Second-order perturbation theory made rigorous: a lower bound on the ⁵S° energy of Ba⁵⁰⁺

In Ba⁵⁰⁺, N = 6 electrons move around a fixed nucleus of charge Z = 56. In atomic units their nonrelativistic Hamiltonian is H = Σ h_i + Σ 1/r_ij, with h = −½∇² − Z/r and the second sum over the 15 pairs. We bound E, the lowest energy with total spin S = 2, orbital angular momentum L = 0 and odd parity, in the continuum and not just in a basis set. H conserves those and the z components of S and L, so we fix them all. States and levels of H always mean those of this sector. Working is shown rounded, but the final bounds have been verified in interval arithmetic from the exact integrals. Bounds on E are rounded outwards, and the windows between them come from the printed numbers. Some other working uses unrounded values, so its last digits may not match, and a number printed as zero may only be small.

Shells and pairs
The levels of h are −Z²/2n², which is −1568 for the K shell (1s) and −392 for the L shell (2s and 2p). Call everything orthogonal to them external, or X. There h ≥ −Z²/18 = −174.2. The lowest occupation of the shells is K²L⁴, with a one-electron energy of −(3/2)Z² = −4704. Its only ⁵S° term comes from the configuration 1s² 2s 2p³. Call it Φ. Here are the hydrogenic pair states ψ, with the mean number of pairs that Φ has in each. The last column is the squared norm of the part of ψ/r₁₂ in which both electrons are external.
pair | number | ⟨r₁₂⟩ | ⟨1/r₁₂⟩ | both external
1s² ¹S | 1 | 0.03906 | 35.00 | 601
1s2s ¹S | 1/2 | 0.1102 | 12.98 | 114
1s2s ³S | 3/2 | 0.1118 | 10.52 | 3.10
1s2p ¹P° | 3/2 | 0.09122 | 14.55 | 59.2
1s2p ³P° | 9/2 | 0.09610 | 12.64 | 13.7
2s² ¹S | 0 | 0.1512 | 8.422 | –
2s2p ¹P° | 0 | 0.1201 | 10.72 | –
2s2p ³P° | 3 | 0.1590 | 7.438 | 4.99
2p² ¹S | 0 | 0.1220 | 12.14 | –
2p² ³P | 3 | 0.1289 | 9.188 | 11.3
2p² ¹D | 0 | 0.1261 | 10.37 | –
The pairs 2s² ¹S and 2p² ¹S have the same symmetry. The element between them is 0.03371 for r₁₂.

The upper bound
Summed over the pairs, the repulsion is 35.00 + (1/2)·12.98 + (3/2)·10.52 + (3/2)·14.55 + (9/2)·12.64 + 3·7.438 + 3·9.188 = 185.9, so the hydrogenic state has the energy −4518.1. With Z − q in place of Z in its orbitals, it has −(3/2)(Z² − q²) + 3.319(Z − q). That is least at q = 1.11, and gives E ≤ −4519.9. Hydrogenic orbitals with the separate charges 55.6 for 1s, 54.5 for 2s and 53.4 for 2p, made orthogonal in order of n, give E ≤ −4521.3.

Floors under the other states
Bazley's inequality says that 1/r₁₂ ≥ Π(Π r₁₂ Π)⁻¹Π for any projector Π on pair states. For each pair we may choose Π according to where the other electrons are, since that commutes with everything that acts on the pair. Take Π to project on the KK, KL or LL pair states, whichever makes the number of K electrons 2. The resulting Hamiltonian conserves the occupation of the shells. With two K electrons, each pair within the K and L shells keeps a repulsion of 1/⟨r₁₂⟩. The exception is 2s² ¹S with 2p² ¹S, whose 2 × 2 matrix has to be inverted. That gives them 7.050 and 8.735, with −1.948 between them. All other pairs keep nothing.

In K²L³X, the K and L electrons must have spin 3/2. Of such terms, 1s² 2s 2p² ⁴P keeps the least repulsion, 25.60 + (1/2)·9.075 + (3/2)·8.943 + 10.96 + 3·10.41 + 2·6.288 + 7.758 = 106.1. In the same way, each other occupation that occurs in the sector has a floor under its energy.
occupation | one-electron energy ≥ | lowest term | repulsion kept | floor
K²L³X | −4486.2 | 1s² 2s 2p² ⁴P | 106.1 | −4380.2
K²L²X² | −4268.4 | 1s² 2s 2p ³P° | 70.9 | −4197.5
KL⁵ | −3528.0 | – | 0 | −3528.0
KL⁴X | −3310.2 | – | 0 | −3310.2
KL³X² | −3092.4 | – | 0 | −3092.4
L⁵X | −2134.2 | – | 0 | −2134.2
L⁴X² | −1916.4 | – | 0 | −1916.4
Of the remaining occupations that symmetry doesn't rule out, K²LX³ has the lowest floor, −4007.1.
Φ itself keeps a repulsion of 149.0, for an energy of −4555.0. So far, then, E ≥ −4555.1.

Treating Φ exactly
We needn't give up any repulsion in Φ. Let μ = ⟨Φ|H|Φ⟩ = −4518.1, and let R = (H − μ)Φ be the residual. Divide the states orthogonal to Φ into parts, such that H is at least the operator that equals μ + g_c on part c, and let w_c be the squared norm of R in that part. For a state aΦ + Σ χ_c, completing the square in each χ_c gives
⟨H − μ + x⟩ ≥ x|a|² + Σ [2 Re(a⟨χ_c|R⟩) + (x + g_c)|χ_c|²] ≥ [x − Σ w_c/(x + g_c)]|a|².
So E ≥ μ − x whenever every x + g_c is positive and x ≥ Σ w_c/(x + g_c). This is the Feshbach–Schur, or Löwdin, bound. Each gap g_c is a floor less μ.

Since Φ is an eigenstate of Σ h_i, R is just the part of (Σ 1/r_ij)Φ that is orthogonal to Φ. Its weight in KL³X² is (1/2)·114 + (3/2)·3.10 + (3/2)·59.2 + (9/2)·13.7 = 212. Its weight in K²L³X can be estimated from the spherical mean Y(r) of the potential that an outer electron feels from the others. The external part of Y times its orbital has a squared norm of ⟨Y²⟩ less the part within K and L, which is 3081 − 2706 = 375 for 2s and 3558 − 3205 = 353 for 2p. That adds up to 1435 over the outer electrons, and with exchange and the other moves it is 1154. Its whole squared norm is the variance σ² = 2356, and the lowest gap is g = 138.0. Temple's inequality would give x = σ²/g = 17.1. Our inequality with a single part needs x(x + 138.0) = 2356, or x = 15.4. But not all of R lies at the lowest floor. With one part for each occupation, x = 8.7:
part | weight w | gap g | w/(x + g)
K²L³X | 1154 | 138.0 | 7.9
K²L²X² | 48.9 | 320.6 | 0.1
KL⁵ | 48.0 | 990.1 | 0.0
KL⁴X | 273 | 1208 | 0.2
KL³X² | 212 | 1426 | 0.1
L⁵X | 19.6 | 2384 | 0.0
L⁴X² | 601 | 2602 | 0.2

Step 1
We can divide a part further by the hydrogenic shell n of its external electrons, counting the continuum as n = ∞. Beyond shell n, each has h ≥ −Z²/2(n + 1)². At each step we try separating the next shell wherever we can, as far as n = 4 for one external electron and n = 3 for two.

Fixing the angular momentum l of a lone external electron fixes the parity of the others and limits their L, which can rule out their lowest term. In each part of K²L³X that isn't yet divided by l, we try separating l = 0, the only l with any weight that would raise the floor.

The Hamiltonian H′ behind the floors discards D = H − H′ ≥ 0, whose mean in Φ is Δ = 185.9 − 149.0 = 36.9. With P = |Φ⟩⟨Φ|, our bound amounts to dropping (1 − P)D(1 − P). If we drop (1 − τP)D(1 − τP) instead, R is multiplied by τ, and Φ loses (1 − τ)²Δ. Writing s = Σ w_c/(x + g_c), the condition becomes x ≥ (1 − τ)²Δ + τ²s, which at the best τ is x ≥ sΔ/(s + Δ).

Of the seven divisions that we try, we list the best two.
try | x falls by
separate n = 3 in K²L³X | 1.8
separate l = 0 in K²L³X | 0.1
use the discarded repulsion | 1.6
So we separate n = 3 in K²L³X. Then x = 6.9, with:
part | weight w | gap g | w/(x + g)
K²L³X with n = 3 for X | 365 | 138.0 | 2.5
K²L³X with n ≥ 4 for X | 789 | 214.2 | 3.6

Step 2
The floors don't need any repulsion in Φ. So where Π would put a pair's electron back in the L shell to make K²L⁴, we can instead project on pairs with that electron in shell n = 3. The largest eigenvalue of r₁₂ is under 13.62/Z with a K partner and 16.81/Z with an L partner, so that shell's floor in K²L³X rises by 56(2/13.62 + 3/16.81) = 18.2. But Φ then keeps only its KK repulsion, so Δ grows to 160.3.

Of the eight divisions that we try, we list the best one.
try | x falls by
separate n = 4 in K²L³X | 0.4
let the n = 3 electron of K²L³X feel the repulsion | 0.3
use the discarded repulsion | 1.1
So we use the discarded repulsion. Then x = 5.8, with s = 6.9.

Step 3
Of the eight divisions that we try, we list the best three.
try | x falls by
separate n = 4 in K²L³X | 0.3
separate l = 0 in K²L³X with n ≥ 4 for X | 0.0
separate n = 3 in K²L²X² | 0.0
let the n = 3 electron of K²L³X feel the repulsion | −0.5
So we separate n = 4 in K²L³X. Then x = 5.5, with:
part | weight w | gap g | w/(x + g)
K²L³X with n = 4 for X | 105 | 214.2 | 0.5
K²L³X with n ≥ 5 for X | 684 | 249.5 | 2.7

Step 4
Of the eight divisions that we try, we list the best three.
try | x falls by
separate l = 0 in K²L³X with n = 3 for X | 0.0
separate l = 0 in K²L³X with n ≥ 5 for X | 0.0
separate n = 3 in K²L²X² | 0.0
let the n = 3 electron of K²L³X feel the repulsion | −0.4
We keep a try only if it lowers x by at least 0.2, before rounding. Here none does, so we stop.

The proof
Take x = 5.6. The lowest gap of any state is 138.0, so every x + g_c is positive, and Σ w_c/(x + g_c) = 365.14/143.58 + 104.93/219.80 + 683.80/255.08 + 48.918/326.22 + 47.972/995.74 + 272.93/1213.5 + 212.34/1431.3 + 19.601/2389.5 + 600.81/2607.3 = 6.51. With Δ = 36.90, that makes sΔ/(s + Δ) = 5.53 ≤ x. So E ≥ μ − 5.6, with μ ≥ −4518.2.

Result
−4523.8 ≤ E ≤ −4521.3. The window of 2.5 is 1.3% of the hydrogenic state's repulsion, where Bazley's inequality alone left 33.8.